Is there a gap in a chain of 4 species with biased exchange?

Each site of an infinite chain has the states |0⟩, |1⟩, |2⟩, |3⟩, and H = Σhᵢ, where hᵢ acts on 2 consecutive sites as P₁ + P₂ + P₃ + P₄ + P₅ + P₆, with orthogonal projectors on
P₁: |01⟩ − 2|10⟩
P₂: |02⟩ − 2|20⟩
P₃: |03⟩ − 4|30⟩
P₄: |12⟩ − 3|21⟩
P₅: |13⟩ − 2|31⟩
P₆: |23⟩ − 4|32⟩
Bound Δ, the infimum of the positive spectrum over all finite defects and domain walls between zero-energy states.

All bounds are rounded outwards (lower ones down, upper ones up). The percentage width comes from the printed bounds, as does the percentage after “at least”, which is rounded down.

The moves conserve the counts N(1), N(2) and N(3). Up to period 3, the repeating patterns on which no term acts are 0, 1, 2 and 3.

Upper bounds. H maps a finite defect in such patterns only to other shapes and positions of it, and any positive level among these is at least Δ (z is the Bloch phase per step, tried at ±1). A search of hundreds of defects for low levels gave these examples:
- …000 3 000… only hops, in steps of 1. On it 17H = 17 − 4z − 4z⁻¹. At z = 1 this is 9/17.
- …111 2 111… only hops, in steps of 1. On it 10H = 10 − 3z − 3z⁻¹. At z = 1 this is 2/5.
- …000 1 000… only hops, in steps of 1. On it 5H = 5 − 2z − 2z⁻¹. At z = 1 this is 1/5.

On 3 sites, h₁+h₂ splits the strings on which it acts into connected classes. Those with the lowest nonzero levels are:
001 010 100 (and 5 more with this spectrum): [[1,−2,0], [−2,5,−2], [0,−2,4]]/5, eigenvalues 0, 3/5, 7/5
003 030 300 (and 3 more with this spectrum): [[1,−4,0], [−4,17,−4], [0,−4,16]]/17, eigenvalues 0, 13/17, 21/17
012 021 102 120 201 210: [[3,−3,−4,0,0,0], [−3,11,0,0,−4,0], [−4,0,10,−4,0,0], [0,0,−4,9,0,−3], [0,−4,0,0,10,−4], [0,0,0,−3,−4,17]]/10, eigenvalues 0, 3/5 (×2), 7/5 (×2), 2
013 031 103 130 301 310: [[34,−34,−34,0,0,0], [−34,73,0,0,−20,0], [−34,0,73,−20,0,0], [0,0,−20,97,0,−34], [0,−20,0,0,97,−34], [0,0,0,−34,−34,136]]/85, characteristic polynomial x(x − 2)(425x² − 850x + 393)², eigenvalues 0, (85 − 4√34)/85 (×2), (85 + 4√34)/85 (×2), 2
112 121 211 (and 1 more with this spectrum): [[1,−3,0], [−3,10,−3], [0,−3,9]]/10, eigenvalues 0, 7/10, 13/10
123 132 213 231 312 321: [[27,−40,−51,0,0,0], [−40,194,0,0,−68,0], [−51,0,187,−68,0,0], [0,0,−68,146,0,−40], [0,−68,0,0,153,−51], [0,0,0,−40,−51,313]]/170, characteristic polynomial x(x − 2)(425x² − 850x + 351)², eigenvalues 0, (85 − √1258)/85 (×2), (85 + √1258)/85 (×2), 2

A short certificate, checked exactly, is M = {h₁,h₂} + ΣᵢΣ_P aᵢ(P) Pᵢ ≥ 0, where h = ΣP:
projector | a₁, a₂ | 1 − Σa
P₁, P₂, P₄ | 0.42, 0.39 | 0.19
P₃ | 0.4, 0.41 | 0.19
P₅ | 0.39, 0.42 | 0.19
P₆ | 0.3, 0.51 | 0.19
The anticommutators have total weight 1 at distance 1, as in H², and farther terms commute and have products ≥ 0. So the translates of M add up to at most H² − 0.19H, and Δ ≥ 0.19.

Lower bounds. Let εₘ be the least nonzero level of m consecutive terms with open ends. Terms more than 1 apart commute, so their products are ≥ 0, and ‖h‖ ≤ 1. Squaring the block and adding its translates, as Knabe did, then gives Δ ≥ (mεₘ − 1)/(m − 1). Gosset and Mozgunov's weights j(m + 1 − j) on the terms give (35/32)(ε₅ − 1/7) at m = 5. More flexibly, a semidefinite program makes Σᵢⱼhᵢhⱼ/(m − |i − j|) − γΣhᵢ/m + Y⊗1 − 1⊗Y ≥ 0 on the block, where Y acts on the excited states of m − 1 terms, within each class of strings that they connect. Over all translates Y cancels and only distant products are missing, so H² ≥ γH and Δ ≥ γ.
m | largest matrix | εₘ ≥ | in the class of | Knabe | Gosset–Mozgunov | unknowns in Y | γ | seconds
2 | 6 | 0.5827 | 123 | 0.1654 | 0.1654 | 6 | 0.19910 | 0.03
3 | 24 | 0.4207 | 1123 | 0.131 | 0.167 | 96 | 0.199999 | 0.1
4 | 60 | 0.3434 | 11123 | 0.124 | 0.170 | – | not run | 0.04
5 | 180 | 0.3008 | 111123 | 0.126 | 0.172 | – | not run | 0.2

What mattered at m = 3. Each version of that inequality is limited by a worst block state (uncertified), whose products at distance 0, 1, … add up to about the best γ, in units of its energy. With Y = 0 it has 24, 50, 26% of its energy on successive terms, whereas Y forces equal shares.
version | % of its energy in the leading parts of h | products by distance | γ
Y = 0 | P₅: 69, P₆: 31, the rest: <1 | 1.000, −0.869, 0.0001 | 0.131
no products beyond distance 1 | P₅: 50, P₂: 42, P₁: 4, P₄: 4, the rest: <1 | 1.000, −0.800 | 0.19966
full | P₂: 39, P₁: 33, P₅: 28 | 1.000, −0.800, ≈0 | 0.199999

So 0.199999 ≤ Δ ≤ 1/5, a width of under 0.001% of the upper bound. The level ε₅ exceeds Δ by at least 50%.